How much charge puts SiF²²⁺'s 3dδ level at −200/9?

An electron in ℝ³ has H = −½Δ − λ(14/r_A + 9/r_B) in atomic units, with A and B fixed 0.3 apart. 3dδ is the lowest level with axial angular momentum 2. We enclose the coupling λ at which its energy is −200/9.

Bounds are rounded outwards (lower ones down, upper ones up), and the denominator ⟨P·WP⟩ is rounded down. Gaps come from the printed bounds.

Put ξ = (r_A+r_B)/0.3, η = (r_B−r_A)/0.3 and ψ = (x+iy)²e^(−ξ)P(ξ,η), with AB along z. Times 2r_Ar_B, the equation becomes LP = λWP, with W = 6.9ξ + 1.5η ≥ 5.4 and
LP = −(ξ²−1)(P_ξξ − 2P_ξ) − 6ξ(P_ξ − P) − (1−η²)(P_ηη − P) + 6ηP_η.
L is symmetric for the weight [(ξ²−1)(1−η²)]²e^(−2ξ), under which ξ and η are independent, with ⟨ξ⟩ = 77/26, ⟨ξ²⟩ = 257/26, ⟨ξ³⟩ = 1927/52, ⟨ξ⁴⟩ = 2017/13, ⟨η²⟩ = 1/7, ⟨η⁴⟩ = 1/21, ⟨η⁶⟩ = 5/231 and ⟨η⁸⟩ = 5/429.

λ is the lowest eigenvalue of this problem, and Temple's bound needs a floor ρ under the second. The values of 1/λ are the eigenvalues of the attraction relative to −½Δ + 200/9. For one charge Z they are (3/20)Z times 1/3 (once), 1/4, 1/5, …, from hydrogen's levels at m = 2. By Weyl's inequality, the sum's second is at most A's second plus B's first. So 1/λ₂ ≤ (21/10)(1/4) + (27/20)(1/3), and ρ = 40/39 will do. Adding the two top ones already gives λ ≥ 20/23.

L acts as
L(1) = 1 + 6ξ − η²,
L(η) = 7η + 6ξη − η³,
L(ξ) = −2 − 5ξ + 8ξ² − ξη²,
L(η²) = −2 + 15η² + 6ξη² − η⁴,
so P = 27 + ξ + 7η + 3η² has LP = 19 + 157ξ + 49η + 8ξ² + 42ξη + 18η² + 17ξη² − 7η³ − 3η⁴ and WP = 186.3ξ + 40.5η + 6.9ξ² + 49.8ξη + 10.5η² + 20.7ξη² + 4.5η³.
Then ⟨P·LP⟩/⟨P·WP⟩ ≈ 17819.54/19611.60, the mean, is between 0.90862 and 0.90863, so λ ≤ 0.90863. The residual f = LP − 0.91WP is
19 − 12.533ξ + 12.145η + 1.721ξ² − 3.318ξη + 8.445η² − 1.837ξη² − 11.095η³ − 3η⁴.
Averaged over η, f² is about 414.723 − 522.132ξ + 234.446ξ² − 44.0419ξ³ + 2.96184ξ⁴, and its exact coefficients give ⟨f²⟩ ≤ 13.3. The variance is at most ⟨f²/W⟩/⟨P·WP⟩, and W ≥ 5.4 puts that under 13.3/(5.4×19611.60) ≤ 0.000126. Temple's bound, mean − variance/(ρ − mean), is λ ≥ 0.90862 − 0.000126/(40/39 − 0.90863) ≥ 0.9075.

Goerisch's device recovers what W ≥ 5.4 wastes: for any polynomial w, ⟨f²/W⟩ ≤ 2⟨fw⟩ − ⟨Ww²⟩ + ⟨(f−Ww)²⟩/5.4. From 2.47 at w = 0, the best w of degrees (0,1) in ξ and η gives 2.14 (λ ≥ 0.90768), (1,2) gives 1.77 (λ ≥ 0.90784), (1,4) gives 1.67 (λ ≥ 0.90789), (2,6) gives 0.869 (λ ≥ 0.90824) and (4,8) gives 0.647 (λ ≥ 0.90833).

At w = 0, dropping any term but the 27 from 27 + ξ + 7η + 3η² leaves [0.888, 0.911] without 7η, [0.9021, 0.9092] without ξ and [0.9042, 0.9088] without 3η².

Lehmann's method maximizes Temple's bound over all P of given degrees in ξ and η, still with ρ = 40/39. The small w has the same degrees as P, and the large w, which the gap refers to, one more in ξ and two more in η. Each row raises whichever degree turns out to help more.
degrees | λ ≥ (small w) | λ ≥ (large w) | λ ≤ | gap/λ | time
(0,0) | 0.882 | 0.901 | 0.912 | 1.2% | 2 ms
(0,1) | 0.9002 | 0.9057 | 0.9093 | 0.40% | 3 ms
(1,1) | 0.9049 | 0.9074 | 0.9088 | 0.15% | 6 ms
(1,2) | 0.90794 | 0.90830 | 0.90862 | 0.035% | 10 ms
(2,2) | 0.908417 | 0.908510 | 0.908584 | 0.0081% | 20 ms
(3,2) | 0.908500 | 0.908550 | 0.908581 | 0.0034% | 40 ms
(3,3) | 0.908553 | 0.908565 | 0.908579 | 0.0015% | 70 ms
(4,3) | 0.9085709 | 0.9085745 | 0.9085784 | 0.00043% | 0.1 s
(5,3) | 0.9085752 | 0.9085768 | 0.9085783 | 0.00017% | 0.2 s

By scaling, charges 14 and 9 at the distance 0.3λ have the energy (−200/9)/λ². By the virial theorem, distance times energy falls as they part, so SiF²²⁺ at 0.3 has 3dδ below (−200/9)/0.908579 ≤ −24.45.